Gap between bands 2 and 3 of a Dirac cone in a hexagonal superlattice with plane group p6

In the infinite plane, H = σ·p + U + mσz with p = −i∇ and

U = 0.4 C₁ − 0.3 C₂
m = 0.3 − 0.2 C₃
C₁ = cos x + cos y + cos(x − y)
C₂ = cos(2x − y) + cos(x − 2y) + cos(x + y)
C₃ = cos(3x − y) + cos(2x − 3y) + cos(x + 2y)

The coordinates are the phases of the reciprocal basis vectors b₁ and b₂, the second anticlockwise of the first, and energies are in units of ħ|b₁| times the cone's velocity. Reciprocal vectors G = (h, j) have integer entries, and |G|² = h² + hj + j². Number the bands in order as …, −1, 1, …, continuing from the bare cones. Bound Δ = min E₃(k) − max E₂(k).

Bounds, including those on ‖W‖ and |k| below, are rounded outwards (lower ones down, upper ones up). Percentages and bounds on Δ come from the printed numbers.

Subdivision bounds the two entries of W = U + mσz: −0.91 ≤ 0.3 + 0.4 C₁ − 0.3 C₂ − 0.2 C₃ ≤ 1.31 and −2.11 ≤ −0.3 + 0.4 C₁ − 0.3 C₂ + 0.2 C₃ ≤ 0.61. So ‖W‖ ≤ 2.11.

H has no lowest level, so a truncated matrix A gives no bound by itself. In the window |E| < 0.78, and for |k| ≤ 0.578, an omitted wave keeps a margin d = |G| − 0.578 − 2.11 − 0.78. If every d is positive, the omitted block of H − E has an inverse between ±1/d, even while W is being switched on. So by the Schur complement, with N states kept, bands 2 and 3 lie between levels N/2 + 2 and N/2 + 3 of A − R and the same levels of A + R, where R = Σ W|p⟩⟨p|W/d over the omitted states. A bound counts only if it falls inside the window. Where a coarse search puts the edges:

states | least d | E₂ at Γ, in A | certified | E₃ at Γ, in A | certified
14 | (√3 − 0.578) − 2.89 ≈ −1.736 | 0.62531 | no bound | 0.80425 | no bound
38 | (√7 − 0.578) − 2.89 ≈ −0.822 | 0.53936 | no bound | 0.65009 | no bound
86 | (√13 − 0.578) − 2.89 ≈ 0.138 | 0.49602 | [0.14, 0.63] | 0.58082 | [0.16, 0.75]
170 | (√25 − 0.578) − 2.89 ≈ 1.532 | 0.49280 | [0.49257, 0.49302] | 0.57535 | [0.57496, 0.57574]
242 | (√36 − 0.578) − 2.89 ≈ 2.532 | 0.492785 | [0.492771, 0.492799] | 0.575333 | [0.575314, 0.575352]

In A, E₂ is too high with 14, 38 or 86 states, and E₃ is too high with 14, 38 or 86 states. The lattice's symmetries, with the spin turned to match, leave 1/6 of the zone, a triangle with corners Γ = (0, 0), K′ = (2/3, −1/3) and K = (1/3, 1/3).

k | bare cones | E₂ | E₃
Γ | 1.000, 1.000 | [0.4927, 0.4928] | [0.5753, 0.5754]
(1/2, 0) | 0.500, 0.866 | [0.3727, 0.3728] | [0.6746, 0.6747]
K′ | 0.577, 0.577 | [0.4236, 0.4238] | [0.6004, 0.6005]

A is affine in k. On a triangle, the top Ritz value of A + R in the centre's states up to band 2 is convex, and so greatest at a corner. Six triangles give E₂ ≤ 0.4989:

corners | top Ritz value there
Γ, (1/12, −1/24), (1/12, 1/12) | 0.4989, 0.4898, 0.4788
(1/12, −1/24), (1/6, −1/12), (1/12, 1/12) | 0.4890, 0.4751, 0.4800
(1/12, 1/12), (1/6, −1/12), (1/6, 1/6) | 0.4725, 0.4886, 0.4417
(1/6, −1/12), (1/3, −1/6), (1/6, 1/6) | 0.4784, 0.4456, 0.4595
(1/6, 1/6), (1/3, −1/6), K | 0.4414, 0.4810, 0.4699
(1/3, −1/6), K′, K | 0.4632, 0.4755, 0.4949

For E₃, add to A − R a large multiple of the projector on the centre's states up to band 2. By its rank, the least eigenvalue is still at most the level that bounds E₃. That is concave, and so least at a corner. Six triangles give E₃ ≥ 0.5499:

corners | least eigenvalue there
Γ, (1/3, −1/6), (1/6, 1/6) | 0.5499, 0.6002, 0.6003
(1/6, 1/6), (1/3, −1/6), (1/3, 1/12) | 0.6045, 0.5931, 0.6389
(1/6, 1/6), (1/3, 1/12), K | 0.6130, 0.6337, 0.5669
(1/3, −1/6), (1/2, 0), (1/3, 1/12) | 0.5935, 0.6665, 0.6373
(1/3, −1/6), K′, (1/2, 0) | 0.6025, 0.5664, 0.6535
(1/3, 1/12), (1/2, 0), K | 0.6380, 0.6644, 0.5626

Conversely, E₂ ≥ 0.492771 at Γ and E₃ ≤ 0.575352 there too, so Δ ≤ 0.082581. The slack is the distance to that, as a share of its size. Now bisect the worst cell repeatedly, each half keeping its parent's bound if that is better.

triangles | max E₂ ≤ | min E₃ ≥ | Δ ≥ | slack | time
6 + 6 | 0.4989 | 0.5499 | 0.0510 | 38% | 2.0 s
24 + 24 | 0.492799 | 0.575308 | 0.082509 | 0.087% | 8.1 s

So 0.082509 ≤ Δ ≤ 0.082581. Discarding the cells whose bounds rule them out puts the maximum within 0.037 of Γ and the minimum within 0.019 of Γ, up to symmetry.